The order of 4 forms of HNO, by two-sided energy bounds

A. Nitroxyl, HNO, lies in the yz plane, with z pointing from N to O and H on the +y side. It has N–H = 1.07 Å, N–O = 1.20 Å and ∠HNO = 109°. Its state is the lowest ¹A′ in Cs, from 3a′² 4a′² 5a′² 6a′² 1a″² 7a′².
B. Nitroxyl, HNO, lies in the yz plane, with z pointing from N to O and H on the +y side. It has N–H = 1.04 Å, N–O = 1.22 Å and ∠HNO = 120°. Its state is the lowest ³A″ in Cs, from 3a′² 4a′² 5a′² 1a″² 6a′² 7a′¹ 2a″¹.
C. HON lies in the yz plane, with z pointing from O to N and H on the +y side. It has O–H = 1.01 Å, O–N = 1.25 Å and ∠HON = 113°. Its state is the lowest ¹A′ in Cs, from 3a′² 4a′² 5a′² 1a″² 6a′² 7a′².
D. HON lies in the yz plane, with z pointing from O to N and H on the +y side. It has O–H = 0.98 Å, O–N = 1.31 Å and ∠HON = 109°. Its state is the lowest ³A″ in Cs, from 3a′² 4a′² 5a′² 1a″² 6a′² 7a′¹ 2a″¹.

At each geometry Ĥ is the Coulomb Hamiltonian of 12 electrons (4 more are frozen) in 9 orbitals: the highest occupied orbitals of restricted Hartree–Fock in cc-pVTZ, and the virtual combinations that complete the STO-3G space by largest overlap. Its rounded integrals define a finite-basis problem, not the continuum one. Bound the energy differences, in mEh, from k Lanczos steps on each Hartree–Fock (HF) determinant. Bounds are rounded outwards. Widths are taken from the printed bounds; other table entries, intermediate steps and diagnostics use unrounded values.

As exceptions, Ritz differences, bounds on differences and percentages based on them come from bounds that are already rounded. The percentage after “at least” is rounded down.

Count each spectrum from its own HF energy (−129.837 Eh for A), so that the first Lanczos element is a₁ = 0. Later diagonal elements are a_k, and off-diagonal ones b_k. β is the second level rounded down, proved by an untimed Cholesky factorization of the whole matrix with its lowest state lifted. Percentages are the largest uncertified weights of excitations.
form | HF energy | states | second level | β | largest part of b₁² | b₁ | a₂ | b₂
A | 0 | 1316 | 88% 7a′² → 2a″² | 164 | 14% 1a″² → 2a″² | 488.93 | 2266.06 | 996.89
B | 12.58021 | 1722 | 67% 6a′ → 7a′ | 107 | 9.4% 5a′ 6a′ → 7a′ 9a′ | 415.19 | 2251.97 | 881.57
C | 54.17069 | 1316 | 93% 7a′² → 2a″² | 75 | 12% 1a″ 6a′ → 2a″ 9a′ | 438.57 | 2291.01 | 1009.88
D | −4.45863 | 1722 | 85% 6a′ → 7a′ | 177 | 6.8% 6a′² → 9a′² | 371.13 | 2216.34 | 812.10

The lowest Ritz value U is an upper bound, and Temple's U − σ²/(β − U) a lower one. Lehmann's, the best from the same moments, is the lowest level after adding the diagonal element that makes β an eigenvalue. Take k = 2. For A, U = 2266.06/2 − √(2266.06²/4 + 488.93²) ≈ −100.99, with the residual σ = 996.89×100.99/√(488.93² + 100.99²) = 201.65, so Temple gives −100.99 − 201.65²/264.99 ≈ −254.5. Lehmann's extra element is 164 + 996.89²/(2266.06 − 164 + 488.93²/164) = 443.2, which gives −232.6. For B, U = 2251.97/2 − √(2251.97²/4 + 415.19²) ≈ −74.11, with the residual σ = 881.57×74.11/√(415.19² + 74.11²) = 154.91, so Temple gives −74.11 − 154.91²/181.11 ≈ −206.7. Lehmann's extra element is 107 + 881.57²/(2251.97 − 107 + 415.19²/107) = 313.9, which gives −190.9.

To enclose the difference between B and A (uncertified, 41.69), start from that of the HF energies, add a bound on the first one's correlation energy, and subtract the opposite bound on the second's. The correlation energies shown use Lehmann's bound:
k | ms | correlation, A | correlation, B | Ritz difference (no bound) | Temple | Lehmann | width/difference
1 | 3 | [−1457.7, 0] | [−1611.1, 0] | 12.6 | [−1598.6, 1470.3] | [−1598.6, 1470.3] | 74
2 | 5 | [−232.6, −100.9] | [−190.9, −74.1] | 39.4 | [−93.3, 193.0] | [−77.5, 171.1] | 6.0
3 | 7 | [−147.5, −115.7] | [−112.7, −83.5] | 44.78 | [4.2, 89.1] | [15.5, 76.6] | 1.5
4 | 9 | [−131.1, −119.9] | [−98.9, −86.8] | 45.68 | [22.8, 64.4] | [33.5, 56.9] | 0.56
6 | 12 | [−124.0, −122.1] | [−94.7, −90.6] | 44.08 | [25.5, 47.6] | [39.9, 46.0] | 0.15
8 | 15 | [−122.82, −122.51] | [−93.9, −92.6] | 42.49 | [36.59, 43.09] | [41.19, 42.81] | 0.039
10 | 18 | [−122.643, −122.582] | [−93.60, −93.24] | 41.92 | [39.852, 42.078] | [41.562, 41.984] | 0.010
12 | 22 | [−122.622, −122.605] | [−93.531, −93.437] | 41.75 | [41.277, 41.800] | [41.654, 41.766] | 0.0027

Against the uncertified −122.62 and −93.50, the printed upper bounds at k = 4 are off by 2.72 and 6.7, which cancel to 3.98 in their difference. In the enclosure they add, along with Lehmann's 8.48 and 5.4, to 23.3 before its own rounding. The first row to prove that B lies above A is k = 3. Correlation within this space raises the difference by at least 231%.

form | largest weights (uncertified) | correlation, k = 12 | above A | kJ/mol | CCSD(T), kJ/mol
A | 92% RHF and 3.0% 1a″² → 2a″² | [−122.622, −122.605] | 0 | 0 | 0
B | 91% ROHF and 2.2% 1a″ 6a′ → 7a′ 2a″ | [−93.531, −93.437] | [41.654, 41.766] | [109.36, 109.66] | 75.8
C | 93% RHF | [−99.838, −99.764] | [76.937, 77.029] | [201.99, 202.24] | 178.7
D | 96% ROHF | [−69.560, −69.552] | [48.586, 48.612] | [127.56, 127.64] | 101.8

No other symmetry of the same spin in this space falls below these bounds. The last column, uncertified, correlates the valence electrons in all of cc-pVTZ. It puts B 31% below the middle of its interval, an effect of the small space that the bounds do not cover.